Weighted cluster bounds for the spinless model with two repulsions on the tetramerized chain at n = 1/2

Spinless fermions move on an infinite one-dimensional lattice with sites A, B, C and D in each cell. Each cell's bonds, with the far end's cell offset in brackets, are of five types:
  α (in tetramers): A–B, C–D, with t = 1, V = 1
  β (in tetramers): B–C, with t = 1, V = 1
  γ (between tetramers): D–A(1), with t = 0.7, V = 0.7
  δ (farther pairs): A–C, B–D, with t = 0, V = 0.25
  ζ (farther pairs): C–A(1), D–B(1), with t = 0, V = 0.25
Each site has four bonds.

  H = Σ_bonds [−t T_ij + V q_i q_j],

with T_ij = c†_i c_j + h.c. and q_i = n_i − ½. There are n = 1/2 fermions per site, or 2 per cell, and e is the ground-state energy per site. How well do clusters of 2 to 14 sites bound e from below?

Bounds are rounded outwards (lower ones down, upper ones up). Unless stated otherwise, gaps and percentages come from the printed numbers.

Single bonds. First write H as a sum of two-site operators h.
  α, 2 per cell (1 = A, 2 = B): h = −T_12 + q_1 q_2. With N = 0 to 2 fermions the lowest levels are 0.25, −1.25 and 0.25.
  β, 1 per cell (1 = B, 2 = C): the same h as α.
  γ, 1 per cell (1 = D, 2 = A): h = −0.7 T_12 + 0.7 q_1 q_2. The levels are 0.175, −0.875 and 0.175.
  δ, 2 per cell (1 = A, 2 = C): h = 0.25 q_1 q_2. The levels are 0.0625, −0.0625 and 0.0625.
  ζ, 2 per cell (1 = C, 2 = A): the same h as δ.
The minima add, so e ≥ [2 × (−1.25) − 1.25 − 0.875 + 2 × (−0.0625) + 2 × (−0.0625)]/4 ≥ −1.2188.

Upper bounds come from trial states. Uncorrelated sites, filled at random, have energy 0. A Hartree–Fock state with about equal densities on equivalent sites gives e ≤ −0.70206. A matrix-product state of bond dimension 16 gives e ≤ −0.70515. A gap is the distance from a lower bound to −0.70515, relative to the energy 0.70515 gained over the uncorrelated sites.

Anderson's clusters. Averaging a ground state over the lattice's symmetries keeps its energy and gives equivalent terms equal means. The equivalent sites are A ~ D and B ~ C. So if a cluster operator h has the same total coefficient, for each type of term, as one cell of H, then 4e = ⟨h⟩, which is at least the lowest level λ of h over all sectors of particle number. Particle–hole symmetry makes a chemical potential unnecessary. A cluster's means refer to the lowest state of h, or to a mixture if there are several. Several clusters (I, II, …) may share h, and then their λ add. In equal sharing, each of them counts once for every symmetric copy that it has per cell. The table gives the lower bound on e when each total is shared equally, and when the shares are optimized. Sites are named by position, so B1 is site B of cell 1.
row | sites | shape | bonds | largest sector | equal weights | optimized | gap | seconds
(a) | A0 B0 C0; C0 D0 A1 | triangle; triangle | 1α 1β 1δ; 1α 1γ 1ζ | 3 | −0.77994 | −0.77561 | 10% | <0.1
(b) | B0 C0 D0 A1 | two triangles | 1α 1β 1γ 1δ 1ζ | 6 | −0.77561 | −0.77561 | 10% | <0.1
(c) | A0 B0 C0 D0 A1 | three triangles | 2α 1β 1γ 2δ 1ζ | 10 | −0.74112 | −0.73005 | 3.5% | <0.1
(d) | B0 C0 D0 A1 B1 C1 | four triangles | 2α 2β 1γ 2δ 2ζ | 20 | −0.73722 | −0.73722 | 4.5% | <0.1
(e) | A0 B0 C0 D0 A1 B1 C1 | five triangles | 3α 2β 1γ 3δ 2ζ | 35 | −0.73796 | −0.71685 | 1.7% | 0.1
(f) | A0 B0 C0 D0 A1 B1 C1 D1 | six triangles | 4α 2β 1γ 4δ 2ζ | 70 | −0.73774 | −0.71685 | 1.7% | 0.1
(g) | A0 B0 C0 D0 A1 B1 C1 D1 A2 | seven triangles | 4α 2β 2γ 4δ 3ζ | 126 | −0.72603 | −0.71074 | 0.79% | 0.2
(h) | B0 C0 D0 A1 B1 C1 D1 A2 B2 C2 | eight triangles | 4α 3β 2γ 4δ 4ζ | 252 | −0.72306 | −0.71170 | 0.93% | 0.3
(i) | A0 B0 C0 D0 A1 B1 C1 D1 A2 B2 C2 D2 | ten triangles | 6α 3β 2γ 6δ 4ζ | 924 | −0.72261 | −0.70846 | 0.47% | 0.9
(j) | B0 C0 D0 A1 B1 C1 D1 A2 B2 C2 D2 A3 B3 C3 | twelve triangles | 6α 4β 3γ 6δ 6ζ | 3432 | −0.71829 | −0.70721 | 0.29% | 5
With equal weights (e) and (f) each lose to some smaller cluster. Optimized, (e) with 7 sites beats every equal-weight row.

Number the sites as listed, from 1. Row (a) has bonds α 12, β 23, δ 13 in I and α 12, γ 23, ζ 13 in II. Its optimized weights round to
  h on I = −1.24 T_12 − T_23 + 0.99 q_1 q_2 + q_2 q_3 + 0.5 q_1 q_3.
  h on II = −0.76 T_12 − 0.7 T_23 + 1.01 q_1 q_2 + 0.7 q_2 q_3 + 0.5 q_1 q_3.
With 0, 1, 2, … fermions the lowest levels are about 0.62, −1.846, −1.846, 0.62 on I; 0.55, −1.256, −1.256, 0.55 on II. The proved minima give e ≥ [−1.84630 − 1.25613]/4 ≥ −0.77561.

Row (c) has bonds α 12 34, β 23, γ 45, δ 13 24, ζ 35. Its optimized weights round to
  h = −0.62 T_12 − 1.38 T_34 − T_23 − 0.7 T_45 + 0.35 q_1 q_2 + 1.65 q_3 q_4 + q_2 q_3 + 0.7 q_4 q_5 + 0.17 q_1 q_3 + 0.33 q_2 q_4 + 0.5 q_3 q_5.
The levels are about 1.17, −2.05, −2.920, −2.920, −2.05, 1.17. The proved minimum gives e ≥ −2.92020/4 = −0.73005.

Row (e) has bonds α 12 34 56, β 23 67, γ 45, δ 13 24 57, ζ 35 46. In its certificate, h is the sum over rows of the coefficient times the average of the operators.
operators | equal share | mean at equal shares (uncertified) | optimized coefficient, rounded
T_ij on α bonds, total −2:
  T_12 | 1/3 | 0.92 | −0.31
  T_34 | 1/3 | 0.74 | −1.03
  T_56 | 1/3 | 0.63 | −0.66
T_ij on β bonds, total −1:
  T_23 | 1/2 | 0.37 | −0.65
  T_67 | 1/2 | 0.72 | −0.35
q_i q_j on α bonds, total 2:
  q_1 q_2 | 1/3 | −0.21 | 0.22
  q_3 q_4 | 1/3 | −0.15 | 0.91
  q_5 q_6 | 1/3 | −0.11 | 0.87
q_i q_j on β bonds, total 1:
  q_2 q_3 | 1/2 | −0.05 | 0.74
  q_6 q_7 | 1/2 | −0.15 | 0.26
q_i q_j on δ bonds, total 0.5:
  q_1 q_3 | 1/3 | 0.02 | 0.14
  q_2 q_4 | 1/3 | 0.01 | 0.21
  q_5 q_7 | 1/3 | 0.02 | 0.15
q_i q_j on ζ bonds, total 0.5:
  q_3 q_5 | 1/2 | 0.02 | 0.22
  q_4 q_6 | 1/2 | 0.01 | 0.28
The terms that leave no choice add −0.7 T_45 + 0.7 q_4 q_5.
The levels are about 1.17, −1.22, −2.49, −2.867, −2.867, −2.49, −1.22, 1.17. The proved minimum gives e ≥ −2.86740/4 = −0.71685. Equal weights let ⟨T_67⟩ exceed ⟨T_23⟩ by 0.35, and the optimum brings both to about 0.52.

Reweighting (e) gains 0.02111, or 64% of its gap at equal weights. By the unrounded bounds of separate runs, reweighting only T_ij gives 97% of that gain and only q_i q_j gives 94%.

The gap 0.01170 of (e) splits among the terms of H by the difference of their uncertified means:
term | coefficient per site | mean in the bound | in the best trial state | part of the gap
T_ij on α bonds | −0.5 | 0.7871 | 0.8426 | −0.0278
T_ij on β bonds | −0.25 | 0.5204 | 0.4407 | 0.0199
T_ij on γ bonds | −0.175 | 0.4596 | 0.3448 | 0.0201
q_i q_j on α bonds | 0.5 | −0.1658 | −0.1851 | −0.0097
q_i q_j on β bonds | 0.25 | −0.0856 | −0.0661 | 0.0049
q_i q_j on γ bonds | 0.175 | −0.0688 | −0.0428 | 0.0046
q_i q_j on δ bonds | 0.125 | 0.0172 | 0.0169 | −0.00004
q_i q_j on ζ bonds | 0.125 | 0.0111 | 0.0090 | −0.0003

Result: −0.70721 ≤ e ≤ −0.70515, a gap of 0.29%. The lower bound comes from row (j), by a separate certificate that is not shown.